Anisotropic two-photon Rabi model with a Stark term: seventh level of a sector

A doublet (σz = ±1, σ₊ = σ₋† = |↑⟩⟨↓|) couples to an untruncated oscillator a. In units of a's quantum,
H = a†a + σz + 0.25σz a†a + 0.2(a²σ₊ + a†²σ₋) + 0.1(a†²σ₊ + a²σ₋).
Enclose the seventh-lowest eigenvalue E among the states that H connects to |0,↓⟩ (no quanta).

Bounds are rounded outwards (lower ones down, upper ones up). Gaps and percentage errors come from the printed numbers.

a²σ₊ annihilates |0,↓⟩, and a†²σ₊ and a†²σ₋ alternately generate |0,↓⟩, |2,↑⟩, |4,↓⟩, |6,↑⟩, |8,↓⟩, …. In this chain d(n) = ⟨n|H|n⟩ and β(n) = ⟨n−1|H|n⟩², counting sites from 0.
|4j,↓⟩: d(2j) = 4j − 1 − 0.25(4j) = 3j − 1, β(2j) = 0.04(4j)(4j−1).
|4j+2,↑⟩: d(2j+1) = (4j+2) + 1 + 0.25(4j+2) = 5j + 3.5, β(2j+1) = 0.01(4j+2)(4j+1).
Thus d = −1, 3.5, 2, 8.5, 5, 13.5, 8, 18.5, … and β = 0, 0.02, 0.48, 0.3, 2.24, 0.9, 5.28, 1.82, ….

For any weight q > 0, a link can lower the energy by at most qψ(n)² + (β/q)ψ(n−1)², by a completed square. So H ≥ diag R, with R(n) = d(n) − q(n) − β(n+1)/q(n+1) and q(0) = 0. For the tail, q(2j) = 0.16(4j) and q(2j+1) = 0.5(4j+2) give
R(2j) = 3j − 1 − 0.16(4j) − 0.02(4j+1) = 2.28j − 1.02,
R(2j+1) = 5j + 3.5 − 0.5(4j+2) − 0.25(4j+3) = 2j + 1.75.
Beyond site 12, R(n) ≥ R(13) = 13.75 ≥ x = 9.677, so there the pivots of H − x, eliminated inwards by p(n) = d(n) − x − β(n+1)/p(n+1), are at least q(n). From q(13) = 13, rounding down:
p(12): 7.323 − 6.5/13 → 6.823
p(11): 18.823 − 22.08/6.823 → 15.586
p(10): 4.323 − 4.62/15.586 → 4.026
p(9): 13.823 − 15.2/4.026 → 10.047
p(8): 1.323 − 3.06/10.047 → 1.018
p(7): 8.823 − 9.6/1.018 → −0.608
p(6): −1.677 + 1.82/0.608 → 1.316
p(5): 3.823 − 5.28/1.316 → −0.19
p(4): −4.677 + 0.9/0.19 → 0.059
p(3): −1.177 − 2.24/0.059 → −39.144
p(2): −7.677 + 0.3/39.144 → −7.67
p(1): −6.177 + 0.48/7.67 → −6.115
p(0): −10.677 + 0.02/6.115 → −10.674
With six negative pivots, Sylvester's law of inertia allows at most six levels below x, so E ≥ 9.677.

Cutting the chain after site 12 can only raise each level (Ritz). At x = 9.679, rounding up:
p(12): 7.321 → 7.321
p(11): 18.821 − 22.08/7.321 → 15.806
p(10): 4.321 − 4.62/15.806 → 4.029
p(9): 13.821 − 15.2/4.029 → 10.049
p(8): 1.321 − 3.06/10.049 → 1.017
p(7): 8.821 − 9.6/1.017 → −0.618
p(6): −1.679 + 1.82/0.618 → 1.266
p(5): 3.821 − 5.28/1.266 → −0.349
p(4): −4.679 + 0.9/0.349 → −2.1
p(3): −1.179 + 2.24/2.1 → −0.112
p(2): −7.679 + 0.3/0.112 → −5
p(1): −6.179 + 0.48/5 → −6.083
p(0): −10.679 + 0.02/6.083 → −10.675
Seven are negative, so E < 9.679.

Likewise, with more digits and enough sites to converge, for levels 1 to 8:
level | uncoupled | lower | upper
1 | −1 | −1.0047 | −1.0046
2 | 2 | 1.6872 | 1.6873
3 | 3.5 | 3.7609 | 3.7610
4 | 5 | 4.3616 | 4.3617
5 | 8 | 7.0137 | 7.0138
6 | 8.5 | 9.0771 | 9.0772
7 | 11 | 9.6783 | 9.6784
8 | 13.5 | 12.3380 | 12.3381
Levels 3 and 4 stay at least 0.600 apart.

Levels 6 to 8 have the mean spacing D ≈ 1.63. Each row is a separate certificate, whose pivots keep more digits than the worked ones.
last site kept | lower (pivots) | upper (chain cut there) | gap/D | time
6 | 7.75 (tail) | 14.43 | 4.1 | 3 ms
7 | 8.10 (tail) | 14.38 | 3.9 | 4 ms
9 | 9.650 | 9.751 | 0.062 | 3 ms
11 | 9.6769 | 9.6795 | 0.0016 | 4 ms
14 | 9.67834237 | 9.67834290 | 3.3e-7 | 4 ms
16 | 9.6783426006 | 9.6783426026 | 1.2e-9 | 4 ms
(tail): set by the least R further out.

The uncertified eigenvector's largest weights are 83.4% on |16,↓⟩, 9.0% on |14,↑⟩ and 2.5% on |18,↑⟩, with ⟨a†a⟩ ≈ 15.8 and ⟨σz⟩ ≈ −0.755. Second-order perturbation theory about site 8 gives 11 − 9.6/7.5 − 3.06/12.5 ≈ 9.475, which is too low by 12% of D.